Two-dimensional H⁻: a short moment bootstrap, with its complete proof

Electrons 1 and 2 move in the xy plane around a fixed nucleus of charge 1. Their distances from it are a and b, and from each other u, and ∇ acts on the coordinates of both. E is the ground-state energy. In atomic units
  H = −∇²/2 + V, with V = −1/a − 1/b + 1/u.
A large variational calculation gives E ≈ −2.24027 (computed), and the continuum starts at −2. The task is to bound E from below without a basis set, by a proof that can be checked by hand.

Use Hylleraas's coordinates s = a + b, t = a − b and u. Let p = ab, and let c = (a² + b² − u²)/(2ab) be the cosine of the angle at the nucleus. So V = 1/u − s/p, and the configurations are |t| ≤ u ≤ s. The lowest state is unique and has no nodes, so it is a function of s, t and u that is even in t. With Δ = ∇²,
  |∇s|² = 2, |∇t|² = 2, |∇u|² = 2, ∇s·∇t = 0, ∇s·∇u = s(1 − c)/u, ∇t·∇u = t(1 + c)/u, Δs = s/p, Δt = −t/p, Δu = 2/u.

Let ψ be the lowest state, ⟨X⟩ the mean of X with weight |ψ|², and g = ∇ ln ψ. For any function f, ⟨f(H − E)⟩ = 0, which after integrating by parts reads
  ⟨f|g|²/2 + f(V − E) − Δf/4⟩ = 0.
For any vector field Y, integrating by parts gives
  ⟨Y·g + div Y/2⟩ = 0,
where div(h∇v) = ∇h·∇v + hΔv. Here Y and ∇f must stay bounded near the charges, have no jumps, and grow at most like a power, so that no boundary term is left. The bootstrap keeps a few of these identities, forgets that they come from a wave function, and allows any probability distribution of the configuration and of g that satisfies them. The bound is the lowest energy of any allowed distribution. An identity that this distribution already satisfies can't improve it alone. One that it violates may not either, if other distributions tie with it. To prove a bound, add the identities with multipliers, so that f and Y become sums, and κ multiplies the virial theorem, ⟨|g|²/2 − V′/2⟩ = 0, where V′ is the derivative of V with respect to a dilation, which multiplies each term by its degree in length. Completing the square in g gives
  ⟨f(V − E) − κV′/2 − Δf/4 + div Y/2 − |Y|²/(2(f + κ))⟩ ≤ 0, provided that f ≥ 0 and f + κ ≥ 0.
So if the function in these brackets is nowhere negative with E₀ in place of E, then (E − E₀)⟨f⟩ ≥ 0, and E ≥ E₀. “Proved” means that this was verified rigorously for all configurations by Bernstein subdivision. Proved bounds are rounded outwards. Limits are for ε → 0⁺, and a vanishing probability can still add to a mean that is large there. The distributions are rounded, so they meet even the kept identities only to within about 3% of their terms.

Each round scans a list of 11 simple identities for single additions, taking each f with its matching Y. It also looks for groups, by adding all the identities up to some degree and, if they gain, dropping the least useful in turn. It sets aside additions that gain too little, are numerically doubtful, or would make more than 6 identities in all. Of the rest it keeps the one with the largest estimate of ln(old gap/new gap)/(n + 1), even if another has a better bound. Here n is the number of identities added, and the gap is to the computed E. Any other additions shown are picked afterwards, and only if their bounds are worse and don't nearly tie. The tests on the distributions also come afterwards, and play no part in the choice.

Start with (1) and (2):
  (1) f = 1: ⟨|g|²⟩/2 + ⟨1/u⟩ − ⟨s/p⟩ − E = 0.
  (2) Y = ∇s: ⟨∇s·g⟩ + ⟨s/p⟩/2 = 0.
With f = 1 and Y = 2∇s, E ≥ −4 is proved.
The allowed distribution with the lowest energy is about this one (computed), which no wave function has:
  probability 1 at s = 1/ε, t = 0, u = 1/ε (both far away, in line on opposite sides of the nucleus), with g = −2∇s
  probability 4ε at s = 1 + ε, t = 1, u = 1 (electron 2 at the nucleus, in line on the same side of the nucleus), with g = −2∇s

Round 1. Some of the candidate identities, tested on this distribution with E = −4:
  (3) Y = ∇u: ⟨∇u·g⟩ + ⟨1/u⟩ = 0.
    Here the left side is −4.00 + 0 ≈ −4.00.
  (4) f = s: ⟨s|g|²⟩/2 + ⟨s/u⟩ − ⟨s/p⟩/4 − ⟨s²/p⟩ − E⟨s⟩ = 0.
    Here the left side tends to +∞.
  (5) Y = s∇s: ⟨s∇s·g⟩ + 1 + ⟨s²/p⟩/2 = 0.
    Here the left side tends to −∞.
  (6) The virial theorem, from ⟨[H, G]⟩ = 0 for the generator G of dilations: ⟨|g|²⟩/2 + ⟨1/u⟩/2 − ⟨s/p⟩/2 = 0.
    Here the left side is 4.00 + 0 − 4.00 ≈ 0.00.
  (7) f = u: ⟨u|g|²⟩/2 − ⟨1/u⟩/2 + 1 − ⟨su/p⟩ − E⟨u⟩ = 0.
    Here the left side tends to +∞.
  (8) Y = t∇t: ⟨t∇t·g⟩ + 1 − ⟨t²/p⟩/2 = 0.
    Here the left side is 0 + 1.00 − 4.00 ≈ −3.00.
  (9) Y = u∇s: ⟨u∇s·g⟩ + ⟨s(1 − c)/u⟩/2 + ⟨su/p⟩/2 = 0.
    Here the left side tends to −∞.
Adding identities to those kept so far would give (computed):
  (3): no gain (meaning under about 1% of what is left to gain)
  (4) and (5): no gain
  (6): no gain
  (7), (8) and (9): E ≥ −2.65
Keep (7), (8) and (9). Leaving one of them out would give, for example (computed):
  (7) and (8) alone: no gain
  (7) and (9) alone: no gain
With none left out, the optimum is near f = 1 + 0.581u and Y = (2 + 0.588u)∇s − 0.615t∇t.
The search goes on, and adds identities in one more round. A short proof is then sought for each round in turn, from the last back, and this is the latest round that gives one. The best bound proved along the way, by Bernstein subdivision, is E ≥ −2.54, with f = 1 + 1.25u and Y = (2.07 + 1.54u)∇s − 0.96t∇t + 0.2u∇u.

No short proof is found for E₀ = −2.7, so settle for E₀ = −2.8. Try larger and larger scales for the multipliers, rounding them to whole numbers one at a time and optimizing the rest again. The shortest proof found has f = 2 + u and Y = (4 + u)∇s − t∇t. Then
  Δf = 2/u
  div Y = −2 + s(1 − c)/u + 4s/p + su/p + t²/p
  |Y|² = 2(4 + u)² + 2t²
  U = f(V − E₀) − Δf/4 + div Y/2 = 1.5/u + 5.6 + 0.5s(1 − c)/u − 0.5su/p + 0.5t²/p + 2.8u
No term of f is negative, so it remains to show that 2fU ≥ |Y|². Multiply by D = 5u(s² − t²), which is positive:
  2DU = 15s² − 15t² + 56s²u − 10st² − 10su² − 36t²u + 28s²u² − 28t²u²
  D|Y|² = 160s²u − 160t²u + 80s²u² − 80t²u² + 10s²t²u + 10s²u³ − 10t⁴u − 10t²u³
  N = D(2fU − |Y|²) = 30s² − 30t² − 33s²u − 20st² − 20su² + 73t²u + 32s²u² − 10st²u − 10su³ − 12t²u² − 10s²t²u + 18s²u³ + 10t⁴u − 18t²u³
N/(Df²) is lowest near s = 0.96, t = 0.96, u = 0.96, so try simple squares, including some that are small there, along with factors that can't be negative in any configuration, and choose among them by linear programming:
  N = (1 − u)²(28 + 3u)(s² − t²) + (2 + 5u³)(s² − t²) + 10u(s² − t²)(u² − t²) + 10(2 + u)(s − u)(su − t²)
In the final forms, every term is a product of squares and of factors that are nonnegative in the allowed ranges, so N ≥ 0 everywhere, and E ≥ −2.8.